Two-sided Dirac bounds for a muon bound to a Gaussian W nucleus

In the continuum in three dimensions (ħ = c = 1, unit mass), the radial Dirac equations are G′ + κG/r = (1 + E − V)F and F′ − κF/r = (1 − E + V)G, with V = −0.54 erf(0.43r)/r. This models a fixed nucleus with Z = 74, with rounded parameters and no other forces, and mc² is taken as 105.7 MeV. Bound the lowest level above −1 for κ = −1 (1s1/2), κ = −2 (2p3/2) and κ = 1 (2p1/2). Errors are relative to the binding energy 1 − E.

Bounds are rounded outwards (lower ones down, upper ones up). Errors come from the printed numbers.

Eliminating F shows that Q = ∫[(G′ + κG/r)²/(1 + E − V) + (1 − E + V)G²] dr vanishes on an eigenfunction. Its denominator is positive for E > −1, as V ≤ 0. Completing the square with any guess y(r) for −F/G gives Q ≥ ∫(1 + y²)(L − E)G² dr, where L = V + (1 − y² + y′ − 2κy/r)/(1 + y²). So E ≥ inf L. Since Q falls as E rises, any G with Q < 0 at a trial energy under 1 puts a level below it (Talman's minimax). Averages are taken in G². From a simple start, and with coefficients from convex optimization, each step adds the term that does best and can be rounded and proved in interval arithmetic, with near ties going to the shorter formula. A few of the others, picked by rank, are compared with it, using unrounded and uncertified optima. The tables give L at a few radii, the lower bound's error, and the time to round and prove it. Errors are measured from the middle of a validated node count's interval.

Take κ = −1 (1s1/2). As V ≥ −0.54/r, E ≥ √(1 − 0.54²) ≥ 0.8416 (80%).
1. With y = 0.17, L = V + (0.9711 + 0.34/r)/1.0289 ≥ 0.886, tightest at r ≈ 2.9.
2. Adding r e^(−r) removes 83% of the error. That gain would be 95% as large with r/(1 + r²) and 37% with 1/(0.5 + r). With y = 0.18 − 0.24r e^(−r), y′ + 2y/r = 0.36/r + 0.24(r − 3)e^(−r) and L ≥ 0.9075, tightest at r ≈ 4.3.
3. Adding r/(1 + r) removes 73% of the error. That gain would be 94% as large with 1/(2 + r) and 36% with r/√(0.25 + r²). The constant drops out. With y = −0.134r e^(−r) + 0.2112r/(1 + r), y′ + 2y/r = 0.134(r − 3)e^(−r) + 0.2112(3 + 2r)/(1 + r)² and L ≥ 0.9106, tightest at r ≈ 0.71 and 4.0.
4. Adding r e^(−0.5r) removes 63% of the error. That gain would be 95% as large with r/√(25 + r²) and 1.0% with 1/(0.5 + r). With y = −0.126r e^(−r) + 0.2153r/(1 + r) − 0.0074r e^(−0.5r), y′ + 2y/r = 0.126(r − 3)e^(−r) + 0.2153(3 + 2r)/(1 + r)² + 0.0037(r − 6)e^(−0.5r) and L ≥ 0.91133, tightest at r ≈ 3.6.
A node count gives 0.91176143 < E < 0.91176144.
step | L(0.8) | L(2.2) | L(4.1) | L(6.8) | L(10) | error | time
1 | 1.1049 | 0.8930 | 0.8944 | 0.9130 | 0.9229 | 29% | 20 ms
2 | 0.9415 | 0.9102 | 0.9075 | 0.9113 | 0.9183 | 4.8% | 0.1 s
3 | 0.9108 | 0.9129 | 0.9107 | 0.9120 | 0.9137 | 1.3% | 0.1 s
4 | 0.91153 | 0.91224 | 0.91140 | 0.91177 | 0.91217 | 0.49% | 0.3 s
G = r e^(−0.31r) has ⟨V⟩ ≈ −0.132755 and ⟨0.31²/(1.9143 − V)⟩ ≈ 0.046982, whose sum is below −0.0857, so E ≤ 0.9143 (2.9%). G = r e^(−0.404√(r² + 9)) has ⟨V⟩ ≈ −0.137159982 and ⟨(0.404r/√(9 + r²))²/(1.9117645 − V)⟩ ≈ 0.048924447, whose sum is below −0.0882355, so E ≤ 0.9117645 (0.0035%). The Schrödinger equation gives about 0.912420, rest mass included, which these bounds exclude even without the node count.

Take κ = −2 (2p3/2). As V ≥ −0.54/r, E ≥ √(1 − (0.54/2)²) ≥ 0.9628 (4.0%).
1. With y = 0.137, L = V + (0.981231 + 0.548/r)/1.018769 ≥ 0.9628, tightest at r ≈ 6.0.
2. Adding e^(−0.5r) removes 67% of the error. That gain would be 80% as large with r/√(4 + r²). With y = 0.134 − 0.1e^(−0.5r), y′ + 4y/r = 0.536/r + 0.05(r − 8)e^(−0.5r)/r and L ≥ 0.96376, tightest at r ≈ 11.
3. Adding r e^(−r) removes 37% of the error. That gain would be 47% as large with e^(−r). With y = 0.132 − 0.07e^(−0.5r) − 0.08r e^(−r), y′ + 4y/r = 0.528/r + 0.035(r − 8)e^(−0.5r)/r + 0.08(r − 5)e^(−r) and L ≥ 0.96394, tightest at r ≈ 9.0.
A node count gives 0.96424018 < E < 0.96424019.
step | L(3) | L(5.4) | L(8.9) | L(14) | L(20) | error | time
1 | 0.9747 | 0.9629 | 0.9629 | 0.9630 | 0.9630 | 4.0% | 20 ms
2 | 0.96572 | 0.96430 | 0.96389 | 0.96383 | 0.96405 | 1.3% | 70 ms
3 | 0.96403 | 0.96446 | 0.96395 | 0.96429 | 0.96470 | 0.84% | 0.1 s
G = r² e^(−0.26r) has ⟨V⟩ ≈ −0.06893380 and ⟨0.26²/(1.964323 − V)⟩ ≈ 0.03325651, whose sum is below −0.035677, so E ≤ 0.964323 (0.23%). G = r² e^(−0.271√(r² + 4)) has ⟨V⟩ ≈ −0.069313898 and ⟨(0.271r/√(4 + r²))²/(1.9642441 − V)⟩ ≈ 0.033557995, whose sum is below −0.0357559, so E ≤ 0.9642441 (0.011%).

Take κ = 1 (2p1/2).
1. With y = −1.349/r + 0.127, y′ − 2y/r = 4.047/r² − 0.254/r and L ≥ 0.9603, tightest at r ≈ 6.9.
2. Adding r/(0.25 + r²) removes 83% of the error. That gain would be 94% as large with 1/(0.5 + r). With y = −1.34/r + 0.136 − 0.124r/(0.25 + r²), y′ − 2y/r = 4.02/r² − 0.272/r + 0.496(1 + 12r²)/(1 + 4r²)² and L ≥ 0.96242, tightest at r ≈ 4.4 and 13.
3. Adding r e^(−r) removes 62% of the error. That gain would be 80% as large with e^(−r). With y = −1.22/r + 0.134 − 0.2399r/(0.25 + r²) − 0.053r e^(−r), y′ − 2y/r = 3.66/r² − 0.268/r + 0.9596(1 + 12r²)/(1 + 4r²)² + 0.053(1 + r)e^(−r) and L ≥ 0.96269, tightest at r ≈ 3.5 and 9.5.
A node count gives 0.9628584 < E < 0.9628585.
step | L(2) | L(5) | L(8.4) | L(13) | L(20) | error | time
1 | 1.0099 | 0.9611 | 0.9605 | 0.9618 | 0.9634 | 6.9% | 0.1 s
2 | 0.97650 | 0.96255 | 0.96258 | 0.96242 | 0.96253 | 1.2% | 0.4 s
3 | 0.96453 | 0.96297 | 0.96272 | 0.96281 | 0.96314 | 0.45% | 0.3 s
G = r² e^(−0.27r) has ⟨V⟩ ≈ −0.07143826 and ⟨(3/r − 0.27)²/(1.962939 − V)⟩ ≈ 0.03437656, whose sum is below −0.037061, so E ≤ 0.962939 (0.22%). G = r² e^(−0.283√(r² + 4)) has ⟨V⟩ ≈ −0.07203971 and ⟨(3/r − 0.283r/√(4 + r²))²/(1.962869 − V)⟩ ≈ 0.03490819, whose sum is below −0.037131, so E ≤ 0.962869 (0.028%).

Without the node counts, the best bounds above put E(−2) − E(−1) between 5.514 and 5.594 MeV, and E(1) − E(−2) between −0.165 and −0.113 MeV, which fixes the sign of this spin–orbit splitting.